Lowest energy at 10 flux quanta per cell in a rectangular lattice with plane group p2mm

A spinless charge in the infinite plane has H = (−i∇ − A)² + V, with

V = 0.3 C₁ − 0.3 C₂ + 0.1 C₃
C₁ = cos y
C₂ = cos x cos y
C₃ = cos 2y

The coordinates are the phases bᵢ·r of the cell's reciprocal basis, so ∇² = ∂x² + 0.75∂y², with energies in units of ħ²b₁²/2m. Reciprocal vectors G = (h, j) have integer entries, and |G|² = h² + 0.75j². Lengths are in units of 1/b₁. The field B = curl A is uniform, and B times the cell's area is 2π × 10. Bound the bottom E₀ of the spectrum.

Bounds are rounded outwards (lower ones down, upper ones up) unless marked ≈, and the factors exp(−X/2) and √(1 − exp(−X)) below are rounded up. Percentages come from the printed numbers.

The cell's area is 4π²/√0.75, so B ≈ 1.3783222, and without V the Landau levels are (2n + 1)B. Term by term V ≥ −(0.3×1 + 0.3×1 + 0.1×1) = −0.7, and subdividing the cell proves V ≥ v = −0.501. Hence E₀ ≥ B + v ≥ 0.877. By the diamagnetic inequality, E₀ is also at least its value with no field, which plane waves put above −0.068. To mix the two, let K = (−i∇ − A)² ≥ B and write H = 0.9K + (0.1K + V). The bracket is at least the bottom of −0.1∇² + V, which plane waves put above −0.297. So E₀ ≥ 0.9B − 0.297 ≥ 0.943, better than either.

Let P project on the lowest Landau level. It turns a wave exp(iG·r) into exp(−X/2) times a unitary, with X = |G|²/2B. These are the waves of V and V²:

wave | G² | sum of coefficients' sizes ≤ | X | exp(−X/2) ≤
C₁ | 0.75 | 1 | 0.272 | 0.873
C₂ | 1.75 | 1 | 0.6348 | 0.729
C₃ | 3 | 1 | 1.088 | 0.581
C₄ = cos x | 1 | 1 | 0.363 | 0.835
C₅ = cos 2x | 4 | 1 | 1.45 | 0.485
C₆ = cos x cos 2y | 4 | 1 | 1.45 | 0.485
C₇ = cos 3y | 6.75 | 1 | 2.45 | 0.294
C₈ = cos 2x cos 2y | 7 | 1 | 2.54 | 0.281
C₉ = cos x cos 3y | 7.75 | 1 | 2.81 | 0.246
C₁₀ = cos 4y | 12 | 1 | 4.35 | 0.114

So ‖PVP‖ ≤ 0.3×0.873 + 0.3×0.729 + 0.1×0.581 = 0.5387. Each wave leaks out of the level with amplitude √(1 − exp(−X)), so the squared coupling to higher levels is at most (0.3×0.489 + 0.3×0.686 + 0.1×0.815)² ≤ 0.189. It's also at most ‖PV²P‖, and
V² = 0.0725 + 0.03 C₁ − 0.03 C₂ + 0.0675 C₃ − 0.09 C₄ + 0.0225 C₅ − 0.09 C₆ + 0.03 C₇ + 0.0225 C₈ − 0.03 C₉ + 0.005 C₁₀
makes that at most 0.0725 + 0.03×0.873 + 0.03×0.729 + 0.0675×0.581 + 0.09×0.835 + 0.0225×0.485 + 0.09×0.485 + 0.03×0.294 + 0.0225×0.281 + 0.03×0.246 + 0.005×0.114 ≤ 0.313. The two blocks of H are at least B − 0.5387 ≥ 0.8396 and 3B + v ≥ 3.6339. The 2×2 matrix with that diagonal and squared coupling 0.189 gives E₀ ≥ 0.773, which is no improvement. From above, the level's Gaussian state damps each wave by exp(−X). Centred at (1, 1)π, where C₁ ≈ −1.00, C₂ ≈ 1.00 and C₃ ≈ 1.00, it gives E₀ ≤ 1.025.

The unitaries for (1, 0) and (0, 1) commute up to exp(±2πi × 1/10), so they reduce to 10×10 clock and shift matrices, times phases exp(iθ₁) and exp(iθ₂). Now let P keep N levels. At each θ, Ritz's method gives an upper bound. Any E < (2N + 1)B + v is a lower one if no eigenvalue falls below it on subtracting [PV²P − (PVP)²]/[(2N + 1)B + v − E] (Schur). The best state's energy is stationary in θ, so a grid of half-spacing δ misses it by at most ½Σ|V(G)|(|h| + |j|)²δ² ≈ 0.950δ², an allowance that the lower bounds include.

N | (2N + 1)B + v | E₀ ≥ | E₀ ≤ | width/(B − E₀) | allowance for θ | time
1 | 3.63 | 1.0170 | 1.0235 | 1.8% | 3.2×10⁻⁵ | 2.6 s
2 | 6.39 | 1.01799 | 1.01831 | 0.089% | 3.2×10⁻⁵ | 3.6 s
4 | 11.90 | 1.018051 | 1.018115 | 0.018% | 3.2×10⁻⁵ | 7.6 s
8 | 22.93 | 1.018054 | 1.018087 | 0.0092% | 3.2×10⁻⁵ | 15 s

So 1.018054 ≤ E₀ ≤ 1.018087, and the lattice lowers the energy by between 0.360235 and 0.360269. The lowest level's upper bound alone finds 98% of the proved 0.360235. At other fields:

flux quanta | B | E₀ | B − E₀
0 | 0 | [−0.068, −0.067] | [0.067, 0.068]
5 | 0.6892 | [0.413, 0.415] | [0.274, 0.277]
10 | 1.3783222 | [1.018054, 1.018087] | [0.360235, 0.360269]
20 | 2.7566 | [2.332, 2.334] | [0.422, 0.425]